7 repelling beads joined by 11 springs

Classical beads a to g move in a plane. Each of the springs ab, ad, af, bc, bd, be, bf, bg, cd, de, ef has the energy r²/2, and each of the 21 pairs of beads adds 1/r³, r being their distance. Springs can cross. Enclose the lowest energy E₀.

Bounds are rounded outwards (lower ones down, upper ones up), the best c down, and energies in other dimensions up. Unless stated otherwise, gaps come from the printed bounds, and shares of the gap are rounded so that they add up.

For any w > 0, 1/r³ ≥ m(w) − wr²/2 with m = (5/2)(w/3)^(3/5), and equality at w = 3/r⁵. Giving each pair a weight w leaves Σ m(w) plus a quadratic form in the positions, with the matrix Ω = L − L(w), where L is the springs' graph Laplacian and L(w) that of the weights. So Ω ⪰ 0 proves E₀ ≥ Σ m(w).

Equal weights. The degrees are 3, 6, 2, 4, 3, 3, 1, and det(λ − L) = λ(λ − 1)(λ − 3)(λ − 7)(λ³ − 11λ² + 37λ − 37). Its lowest nonzero root, 1, must cover the eigenvalue 7w of L(w), so w = 0.1428 (rounded down) and E₀ ≥ 8.44.

Paths. There are 11, 10 pairs at graph distances D = 1, 2. Try w = c/D⁵. By Cauchy–Schwarz a pair's r² is at most D times the sum of r² along a shortest path, so it loads each spring there by c/D⁴, shared equally among such paths. The loads, divided by c, are
bg: 1 + 5/16 = 1.3125
bc: 1 + 3/16 = 1.1875
bf: 1 + (7/3)/16 = 1.1458
ab be: 1 + (11/6)/16 = 1.1146
bd: 1 + (4/3)/16 = 1.0833
ad de: 1 + (7/6)/16 = 1.0729
cd: 1 + 1/16 = 1.0625
af ef: 1 + (2/3)/16 = 1.0417
Loads up to 1 keep Ω ⪰ 0, so c ≈ 0.7619. The unrounded c gives m ≈ 1.0985, 0.1373 and E₀ ≥ 13.45. Testing Ω directly allows c = 0.8421, for 14.28.

Free weights. E is convex in the Gram matrix of the beads, so its minimum in 6 dimensions is easy to find, and its unrounded distances give the best w, here rounded down.
pairs | D | r | w | m | r in 2D
ab be | 1 | 1.297 | 0.817 | 1.1455 | 1.07–1.54
ad de | 1 | 1.295 | 0.823 | 1.1506 | 1.13–1.99
af ef | 1 | 1.269 | 0.91 | 1.2221 | 1.12–1.17
bc | 1 | 1.341 | 0.69 | 1.0351 | 1.38
bd | 1 | 1.246 | 0.997 | 1.2909 | 1.05
bf | 1 | 1.303 | 0.799 | 1.1303 | 1.54
bg | 1 | 1.356 | 0.654 | 1.0023 | 1.42
cd | 1 | 1.262 | 0.937 | 1.2437 | 1.20
ac ce | 2 | 2.048 | 0.0831 | 0.2907 | 2.31–2.42
ae | 2 | 1.789 | 0.163 | 0.4355 | 1.89
ag eg | 2 | 2.403 | 0.0374 | 0.1800 | 1.69–2.95
cf | 2 | 2.555 | 0.0275 | 0.1497 | 2.82
cg | 2 | 2.086 | 0.076 | 0.2755 | 1.78
df | 2 | 1.834 | 0.144 | 0.4043 | 1.90
dg | 2 | 2.561 | 0.0272 | 0.1487 | 2.30
fg | 2 | 2.158 | 0.064 | 0.2485 | 2.69
Ω has the diagonal 0.167, 1.226, 0.103, 0.249, 0.167, 0.146, 0.104, and exact elimination finds only the positive pivots 0.167, 1.02, 0.02, 0.004, 0.004, 0.0009. So E₀ ≥ 15.34. Weights of 14 digits (<0.01 s) give 15.35, and with the best of 150 descents in 2D,
15.35 ≤ E₀ ≤ 16.83.

Relative to the upper bound, the gap is 50% with equal weights, 20% with paths, 15% with the best c and 8.8% with free weights. The relaxed optimum spans 3 dimensions (numerically), with Σx² = 4.31, 3.66, 1.60 along its principal axes. The trial has Σx² = 6.34, 4.20. Of the gap, from unrounded values, 3.5% is the quadratic form Ω, and the tangents lose 96.5%, led by the rows of ad (45.3%), ab (16.1%) and bd (7.9%). The best energies found in 1D (28.04) and in 3D (15.36) obey the same bound.